The hyperfine ground state of a vacancy with 33 nuclei

A spin 1/2, S₁, has H = Σ A S₁·I (model values, MHz) with 6 × ¹⁴N (I = 1, A = 40), 6 × ¹¹B (I = 3/2, A = 30), 3 × ¹¹B (I = 3/2, A = 20), 3 × ¹⁴N (I = 1, A = 10), 6 × ¹¹B (I = 3/2, A = 8), 3 × ¹⁴N (I = 1, A = 2) and 6 × ¹⁴N (I = 1, A = 1). Bound the lowest energy E₀.

Bounds are rounded outwards (lower ones down, upper ones up), term by term in the sums for δ. Errors come from the printed bounds.

E₀ is at least the sum of the minima of H's parts, and for spins a ≤ b a dot product lies between −a(b+1) and ab. Nucleus by nucleus, E₀ ≥ −6×40×(1/2)×(1 + 1) − 6×30×(1/2)×(3/2 + 1) − 3×20×(1/2)×(3/2 + 1) − 3×10×(1/2)×(1 + 1) − 6×8×(1/2)×(3/2 + 1) − 3×2×(1/2)×(1 + 1) − 6×1×(1/2)×(1 + 1) = −642.

Call the groups' total spins S₂ to S₈. A star of bonds has no sign problem, so by Perron–Frobenius the ground state has each at its largest size, K = 6×1 = 6 for S₂, 6×3/2 = 9 for S₃, 3×3/2 = 9/2 for S₄, 3×1 = 3 for S₅, 6×3/2 = 9 for S₆, 3×1 = 3 for S₇ and 6×1 = 6 for S₈. Lieb–Mattis gives its total spin, S = |6 + 9 + 9/2 + 3 + 9 + 3 + 6 − 1/2| = 40. The collinear state gives E₀ ≤ −(1/2)×(40×6 + 30×9 + 20×9/2 + 10×3 + 8×9 + 2×3 + 1×6) = −357, and group by group E₀ ≥ −40×(1/2)×(6 + 1) − 30×(1/2)×(9 + 1) − 20×(1/2)×(9/2 + 1) − 10×(1/2)×(3 + 1) − 8×(1/2)×(9 + 1) − 2×(1/2)×(3 + 1) − 1×(1/2)×(6 + 1) = −412.5.

Slice the couplings into nested layers, each with one coupling to a sum of spins S(…):
  10 S₁·S₂ ≥ −10×(1/2)×(6 + 1) = −35
  10 S₁·S(2,3) ≥ −10×(1/2)×(15 + 1) = −80
  10 S₁·S(2,3,4) ≥ −10×(1/2)×(39/2 + 1) = −102.5
  2 S₁·S(2,3,4,5) ≥ −2×(1/2)×(45/2 + 1) = −23.5
  6 S₁·S(2…6) ≥ −6×(1/2)×(63/2 + 1) = −97.5
  S₁·S(2…7) ≥ −1×(1/2)×(69/2 + 1) = −17.75
  S₁·S(2…8) ≥ −1×(1/2)×(81/2 + 1) = −20.75
So E₀ ≥ −377.

For spin 1/2 and A > 0 the ground state has every group up and the central spin down, mixed with single flip-flops. Its energy is −ΣAK/2 − δ, where the secular equation reads δ = Σ A²K/(2ΣAK + 2δ − A). Here 2ΣAK = 1428 and A²K = 40²×6 = 9600, 30²×9 = 8100, 20²×9/2 = 1800, 10²×3 = 300, 8²×9 = 576, 2²×3 = 12, 1²×6 = 6. The right side falls with δ, so upper and lower bounds alternate, starting from half the largest A:
  δ ≤ 20 gives δ ≥ 9600/1428 + 8100/1438 + 1800/1448 + 300/1458 + 576/1460 + 12/1466 + 6/1467 ≥ 6.72 + 5.63 + 1.24 + 0.2 + 0.39 + 0.008 + 0.004 = 14.192
  δ ≥ 14.192 gives δ ≤ 9600/1416.384 + 8100/1426.384 + 1800/1436.384 + 300/1446.384 + 576/1448.384 + 12/1454.384 + 6/1455.384 ≤ 6.78 + 5.68 + 1.26 + 0.21 + 0.4 + 0.009 + 0.005 = 14.344
  δ ≤ 14.344 gives δ ≥ 9600/1416.688 + 8100/1426.688 + 1800/1436.688 + 300/1446.688 + 576/1448.688 + 12/1454.688 + 6/1455.688 ≥ 6.776 + 5.677 + 1.252 + 0.207 + 0.397 + 0.008 + 0.004 = 14.321
  δ ≥ 14.321 gives δ ≤ 9600/1416.642 + 8100/1426.642 + 1800/1436.642 + 300/1446.642 + 576/1448.642 + 12/1454.642 + 6/1455.642 ≤ 6.777 + 5.678 + 1.253 + 0.208 + 0.398 + 0.009 + 0.005 = 14.328
So E₀ ≥ −(1428/4 + 14.328) = −371.328, and E₀ ≤ −371.321.

From above, couple spins of sizes a and b to c (a ⊗ b → c), step by step. In a coupled state Sᵢ acts as gᵢS(X) (projection theorem), with g = 1 at first. Joining X to Y adds the energy G times the product S(X)·S(Y), where G = Σ A gᵢgⱼ over the bonds between them:
  Align S(2,3,4) to 39/2: g = 3/13 for spin 9/2, 4/13 for spin 6 and 6/13 for spin 9.
  Align S(5,6,7,8) to 21: g = 1/7 for spin 3, 2/7 for spin 6 and 3/7 for spin 9.
  S₁ with S(2,3,4), 1/2 ⊗ 39/2 → 19: product (380 − 0.75 − 399.75)/2 = −10.25, G = 40×(4/13) + 30×(6/13) + 20×(3/13) = 400/13, energy −4100/13; g scales by (0.75 − 10.25)/380 = −1/40 and 41/40.
  S(1,2,3,4) with S(5,6,7,8), 19 ⊗ 21 → 40: product (1640 − 380 − 462)/2 = 399, G = 10×(−1/40)×(1/7) + 8×(−1/40)×(3/7) + 2×(−1/40)×(1/7) + 1×(−1/40)×(2/7) = −19/140, energy −54.15.
So E₀ ≤ −4100/13 − 54.15 < −369.53, with S = 40.

Diagonalizing 8 states certifies −371.3245 ≤ E₀ ≤ −371.3244 MHz. Measured from the upper end, and relative to the 14.3244 that it gains below the collinear state, the errors are 1890% for nuclei, 287% for groups, 40% for layers, 0.025% for δ's lower bound on E₀ and 13% for the coupled state. At total Sᶻ = 40, ⟨Sᶻ⟩ ≈ −0.480 for S₁, 5.991 for S₂, 8.992 for S₃, 4.498 for S₄, 3.000 for S₅, 8.999 for S₆, 3.000 for S₇ and 6.000 for S₈.